The mixture A₁₀B₃ in a three-dimensional trap, with Gaussian forces

Ten bosons A of mass 3 and three bosons B of mass 2 move in ℝ³, each with p²/2m + ½mx² (ħ = ω = 1). A pair at distance r has V = 0.2 exp(−r²) for AA, V = −0.2 exp(−r²) for AB and V = 0.4 exp(−r²) for BB. E is the ground-state energy.

Bounds, including those on the pairs' levels, are rounded outwards (lower ones down, upper ones up). The gap and percentages come from the printed numbers.

The total mass is 30 + 6 = 36. Post's identity makes H − 3/2 a sum of pair terms ½wp² + ½kr² + V, with k = mm′/36 and w = (m + m′)²/(36mm′). Bazley's projection certifies their levels.
pair | number | k | w | √(wk) | first order | level ≥
AA | 45 | 1/4 | 1/9 | 0.16667 | 0.2500 + 0.0930 | 0.3357
AB | 30 | 1/6 | 25/216 | 0.13889 | 0.2083 − 0.0806 | 0.1197
BB | 3 | 1/9 | 1/9 | 0.1111 | 0.1667 + 0.1414 | 0.2707
So E ≥ 1.5 + 45 × 0.3357 + 30 × 0.1197 + 3 × 0.2707 = 21.0096.

The internal kinetic energy of A₁₀ and B₃ can be reshared, since any normalized mix of pᵢ − P/N, pⱼ − P′/N′ and two species' relative momentum is conjugate to r, with P and P′ their total momenta. A share s from N bosons of total mass M gives like pairs w = 4s/M, and n unlike pairs √w = Σ√(s(N − 1)²/Mn) + √((M + M′)²/36MM′n). A gives 0.663 (was 5/6) to AA and 0.337 (was 1/6) to AB; B gives 0.955 (was 5/6) to AB and 0.045 (was 1/6) to BB (0.31 s to optimize).
pair | w, rounded down | √(wk) | first order | level ≥
AA | 0.663 × 2/15 ≥ 0.088400 | 0.14866 | 0.2230 + 0.0993 | 0.3142
AB | [√(0.337 × 9/100) + √(0.955 × 1/45) + √(1/150)]² ≥ 0.16118 | 0.1639 | 0.2459 − 0.0716 | 0.1674
BB | 0.045 × 2/3 ≥ 0.030000 | 0.05774 | 0.0866 + 0.2135 | 0.2198
Now E ≥ 1.5 + 45 × 0.3142 + 30 × 0.1674 + 3 × 0.2198 = 21.3204.

From above take exp(−½Σar²), with a = 0.2 for AA, 0.21 for AB and 0.044 for BB. A pair has ⟨r²⟩ = (3/2)R and ⟨exp(−r²)⟩ = (1 + R)^(−3/2), where R is its resistance in a network of conductances a. Modes within A have stiffness 10 × 0.2 + 3 × 0.21 = 2.63 and within B have stiffness 10 × 0.21 + 3 × 0.044 = 2.232. Energies are rounded up.
pair | R | (3/4)a(1/m + 1/m′) | (3/4)kR | ⟨V⟩ | all such pairs
AA | 2/2.63 ≈ 0.76046 | 0.10000 | 0.14259 | 0.08563 | 14.76990
AB | (9/10)/2.63 + (2/3)/2.232 + 1/6.300 ≈ 0.79962 | 0.13125 | 0.09996 | −0.08284 | 4.45110
BB | 2/2.232 ≈ 0.8961 | 0.03300 | 0.07468 | 0.15321 | 0.78267
With the centre of mass, E ≤ 21.5037.

So 21.3204 ≤ E ≤ 21.5037. The gap 0.1833 is 2.7% of the trial state's Σ|⟨V⟩| = 6.80, and resharing closed 63% of Post's. Gaussians of the unrounded widths overshoot the reshared levels by totals of 0.0542 for AA, 0.0269 for AB and 0.0996 for BB, leaving 0.0026 for the trial state's extra kinetic energy and rounding. Repulsion wins, as E is above the free 19.5.

Changing only AB gives:
V for AB | A's share to AB | Post | reshared | upper
0.2 exp(−r²) | 0.16 | 25.830 | 25.834 | 25.978
−0.1 exp(−r²) | 0.287 | 22.395 | 22.563 | 22.712
−0.4 exp(−r²) | 0.435 | 17.922 | 18.661 | 18.921